Ground state of 21 particles with the Coulomb repulsion 1/r on a ring torus

21 identical classical particles lie on the torus (ρ − 2)² + z² = 1 (ρ is the distance from the z axis). Each of the 210 pairs adds v = 1/r, with r the straight-line distance. Enclose the lowest energy E₀ over all configurations.

Bounds are rounded outwards (lower ones down, upper ones up). Gaps come from the printed bounds.

The tangent in r² at r = 4.35 gives v ≥ 0.34482 − 0.0060744r² (rounded outwards). All points lie in a ball of squared radius 9, so Σ_pairs r² ≤ 3969, and E₀ ≥ 48.3. A regular 21-gon at ρ = 3 has the distances 0.894, 1.769, 2.603, 3.38, 4.081, 4.691, 5.196, 5.585, 5.85, 5.983. Unrounded, they give v = 1.1183, 0.56544, 0.38413, 0.29586, 0.24504, 0.21317, 0.19245, 0.17904, 0.17095, 0.16713, so E₀ ≤ 74.17.

The best of 600 numerical descents (point group Cs), with its particles grouped by place on the meridian, and with distances and energies from the unrounded positions:
particles | ρ | z | azimuths φ (°) | nearest r | Σv within
7 | 2.5 to 2.59 | 0.81 to 0.86 | 0 49 98 155 198 259 302 | 1.53 to 1.58 | 6.35621
7 | 2.95 to 3 | −0.29 to 0.32 | 23 75 126 177 229 280 332 | 1.53 to 1.56 | 5.38285
7 | 2.48 to 2.59 | −0.88 to −0.81 | 49 102 148 208 250 310 355 | 1.53 to 1.57 | 6.35617
Pairs between rows add 16.91428 (1 with 2), 15.11107 (1 with 3), 16.91439 (2 with 3). The total, verified and rounded up, gives E₀ ≤ 67.035.

Let K(x, x′) = Σ_m K_m(s, s′) cos m(φ − φ′), s being the place on the meridian. If each K_m is a positive semidefinite form in a few functions of s, then Σ_ij K, with i = j included, is a sum of squares. Subtracting it and sharing the one-body terms among the pairs gives E₀ ≥ 210 min [v − 2K(x, x′) + W(x) + W(x′)] with W = −K(x, x)/20. With functions adapted to the trial configuration above, a semidefinite program picks K at sampled positions, and the minimum is then bounded rigorously on small cells that cover all positions. Its dual, the relaxed optimum, is a pair distribution that no configuration need have. The table gives its (uncertified) particle count and mean z in zones cut midway between the rows above. Gaps are relative to 21a|v′(a)| = 13.5, with a = 1.55 the median nearest distance.
functions for m = 0, 1, … | relaxed optimum | lower bound | gap | seconds
4 2 1 1 | 0.17 at 0.72, 20.75 at 0.01, 0.08 at −0.71 | 60.51 | 48% | 5.4
4 3 3 2 1 1 | 4.84 at 0.75, 11.87 at −0.03, 4.29 at −0.78 | 65.20 | 14% | 8.2
6 5 5 4 3 2 2 1 | 9.34 at 0.68, 1.83 at 0.16, 9.83 at −0.68 | 66.704 | 2.5% | 11
10 8 7 7 5 4 4 3 2 2 1 1 | 8.78 at 0.74, 3.41 at ≈0, 8.81 at −0.74 | 67.002 | 0.24% | 16
12 11 11 9 9 8 7 6 5 4 4 3 2 2 1 1 | 8.99 at 0.72, 2.96 at 0.01, 9.05 at −0.72 | 67.017 | 0.13% | 29

A harmonic costs nothing on a thin ring where its own sum vanishes. On the trial's first row of 7, the unrounded angles give Σ_ij cos m(φ − φ′) = 0.0006, 0.0006, 0.81, 1.37, 0.01, 0.01, 40.67, 0.25, 0.03, 8, 8.22, 0.09, 0.49, 21.77 for m = 1 to 14. Most of the best kernel's gap of 0.018 is lost in passing from sampled positions to whole cells.

In all, 67.017 ≤ E₀ ≤ 67.035, a gap of 0.13% against the tangent's 139%.